Testing 13 moments of four fermion modes

The c are fermion operators, and n = c†c. Does any state have these means?
  (a) ⟨n₁⟩ = 0.68, ⟨n₄⟩ = 0.32, ⟨n₁n₂⟩ = 0.16, ⟨n₁n₃⟩ = 0.36, ⟨n₂n₃⟩ = 0.16, ⟨n₂n₄⟩ = 0, ⟨n₃n₄⟩ = 0.16, ⟨c†₁c₄⟩ = 0.24, ⟨n₁c†₃c₄⟩ = 0.44, ⟨n₂c†₁c₃⟩ = −0.16, ⟨n₂c†₁c₄⟩ = −0.2, ⟨n₃c†₁c₄⟩ = 0.24, ⟨c†₁c†₄c₃c₂⟩ = 0.06
  (b) ⟨n₁⟩ = 0.5, ⟨n₄⟩ = 0.45, ⟨n₁n₂⟩ = 0.05, ⟨n₁n₃⟩ = 0.45, ⟨n₂n₃⟩ = 0.05, ⟨n₂n₄⟩ = 0, ⟨n₃n₄⟩ = 0.45, ⟨c†₁c₄⟩ = −0.45, ⟨n₁c†₃c₄⟩ = 0, ⟨n₂c†₁c₃⟩ = −0.05, ⟨n₂c†₁c₄⟩ = 0, ⟨n₃c†₁c₄⟩ = −0.45, ⟨c†₁c†₄c₃c₂⟩ = 0
  (c) ⟨n₁⟩ = 0.9, ⟨n₄⟩ = 0.3, ⟨n₁n₂⟩ = 0.6, ⟨n₁n₃⟩ = 0.3, ⟨n₂n₃⟩ = 0.1, ⟨n₂n₄⟩ = 0, ⟨n₃n₄⟩ = 0.2, ⟨c†₁c₄⟩ = −0.1, ⟨n₁c†₃c₄⟩ = 0.4, ⟨n₂c†₁c₃⟩ = −0.2, ⟨n₂c†₁c₄⟩ = −0.2, ⟨n₃c†₁c₄⟩ = 0, ⟨c†₁c†₄c₃c₂⟩ = −0.1
  (d) ⟨n₁⟩ = 0.68, ⟨n₄⟩ = 0.44, ⟨n₁n₂⟩ = 0.36, ⟨n₁n₃⟩ = 0.26, ⟨n₂n₃⟩ = 0.04, ⟨n₂n₄⟩ = 0.04, ⟨n₃n₄⟩ = 0.04, ⟨c†₁c₄⟩ = −0.04, ⟨n₁c†₃c₄⟩ = −0.24, ⟨n₂c†₁c₃⟩ = −0.12, ⟨n₂c†₁c₄⟩ = −0.02, ⟨n₃c†₁c₄⟩ = 0.18, ⟨c†₁c†₄c₃c₂⟩ = −0.08

(a) For A = x₁·n₁c₂ + x₂·n₁c₄ + x₃·c†₁c₃c₂ + x₄·c†₄c₃c₂ with real x, every state has ⟨A†A + AA†⟩ = xᵀMx ≥ 0 (the T2 condition). Here Mᵢⱼ is the real part of ⟨Oᵢ†Oⱼ + OⱼOᵢ†⟩, for the operators O in A. The given means are real, so the adjoint of each operator has the same mean:
  M₁₁ = ⟨n₁⟩; M₁₂ = 0; M₁₃ = ⟨n₂c†₁c₃⟩; M₁₄ = ⟨n₁c†₃c₄⟩
  M₂₂ = ⟨n₁⟩; M₂₃ = −⟨c†₁c†₄c₃c₂⟩; M₂₄ = 0
  M₃₃ = ⟨n₁⟩ − ⟨n₁n₂⟩ − ⟨n₁n₃⟩ + ⟨n₂n₃⟩; M₃₄ = ⟨c†₁c₄⟩ − ⟨n₂c†₁c₄⟩ − ⟨n₃c†₁c₄⟩
  M₄₄ = ⟨n₄⟩ + ⟨n₂n₃⟩ − ⟨n₂n₄⟩ − ⟨n₃n₄⟩
With the given numbers, M = [[0.68, 0, −0.16, 0.44], [0, 0.68, −0.06, 0], [−0.16, −0.06, 0.32, 0.2], [0.44, 0, 0.2, 0.32]]. No principal 2 × 2 minor is negative. Completing squares,
  50xᵀMx = (1/34)(34x₂ − 3x₃)² + (1/4)(11x₁ + 5x₃ + 8x₄)² + (3/20)(5x₁ − 29x₃)² − (19833/170)x₃².

The squared forms are independent, so a negative coefficient makes xᵀMx negative for some x, and no state has these means. For example, A = n₁c₂ + c†₁c₃c₂ − c†₄c₃c₂ demands 2⟨n₁⟩ + ⟨n₄⟩ − 2⟨c†₁c₄⟩ − ⟨n₁n₂⟩ − ⟨n₁n₃⟩ + 2⟨n₂n₃⟩ − ⟨n₂n₄⟩ − ⟨n₃n₄⟩ − 2⟨n₁c†₃c₄⟩ + 2⟨n₂c†₁c₃⟩ + 2⟨n₂c†₁c₄⟩ + 2⟨n₃c†₁c₄⟩ ≥ 0, but 2·0.68 + 0.32 − 2·0.24 − 0.16 − 0.36 + 2·0.16 − 0.16 − 2·0.44 + 2·(−0.16) + 2·(−0.2) + 2·0.24 = −0.28.

(b) With the given numbers, M = [[0.5, 0, −0.05, 0], [0, 0.5, 0, 0], [−0.05, 0, 0.05, 0], [0, 0, 0, 0.05]]. Completing squares,
  20xᵀMx = 10x₂² + x₄² + (−x₁ + x₃)² + 9x₁².

No square has a negative coefficient, which proves nothing by itself. But the means are those of |1100⟩ + 3|1010⟩ + |0110⟩ + 3|0011⟩ (created in the order of the modes), of squared norm 20.

(c) With the given numbers, M = [[0.9, 0, −0.2, 0.4], [0, 0.9, 0.1, 0], [−0.2, 0.1, 0.1, 0.1], [0.4, 0, 0.1, 0.2]]. Completing squares,
  10xᵀMx = (1/9)(9x₂ + x₃)² + (1/2)(4x₁ + x₃ + 2x₄)² + (x₁ − 4x₃)² − (281/18)x₃².

No state has these means: A = n₁c₂ + c†₁c₃c₂ − c†₄c₃c₂ demands 2⟨n₁⟩ + ⟨n₄⟩ − 2⟨c†₁c₄⟩ − ⟨n₁n₂⟩ − ⟨n₁n₃⟩ + 2⟨n₂n₃⟩ − ⟨n₂n₄⟩ − ⟨n₃n₄⟩ − 2⟨n₁c†₃c₄⟩ + 2⟨n₂c†₁c₃⟩ + 2⟨n₂c†₁c₄⟩ + 2⟨n₃c†₁c₄⟩ ≥ 0, but 2·0.9 + 0.3 − 2·(−0.1) − 0.6 − 0.3 + 2·0.1 − 0.2 − 2·0.4 + 2·(−0.2) + 2·(−0.2) = −0.2.

(d) With the given numbers, M = [[0.68, 0, −0.12, −0.24], [0, 0.68, 0.08, 0], [−0.12, 0.08, 0.1, −0.2], [−0.24, 0, −0.2, 0.4]]. Completing squares,
  50xᵀMx = (2/17)(17x₂ + 2x₃)² + (1/5)(−6x₁ − 5x₃ + 10x₄)² + (2/335)(67x₁ − 30x₃)² − (6656/1139)x₃².

No state has these means: A = n₁c₂ + 2c†₁c₃c₂ + c†₄c₃c₂ demands 5⟨n₁⟩ + ⟨n₄⟩ + 4⟨c†₁c₄⟩ − 4⟨n₁n₂⟩ − 4⟨n₁n₃⟩ + 5⟨n₂n₃⟩ − ⟨n₂n₄⟩ − ⟨n₃n₄⟩ + 2⟨n₁c†₃c₄⟩ + 4⟨n₂c†₁c₃⟩ − 4⟨n₂c†₁c₄⟩ − 4⟨n₃c†₁c₄⟩ ≥ 0, but 5·0.68 + 0.44 + 4·(−0.04) − 4·0.36 − 4·0.26 + 5·0.04 − 0.04 − 0.04 + 2·(−0.24) + 4·(−0.12) − 4·(−0.02) − 4·0.18 = −0.28.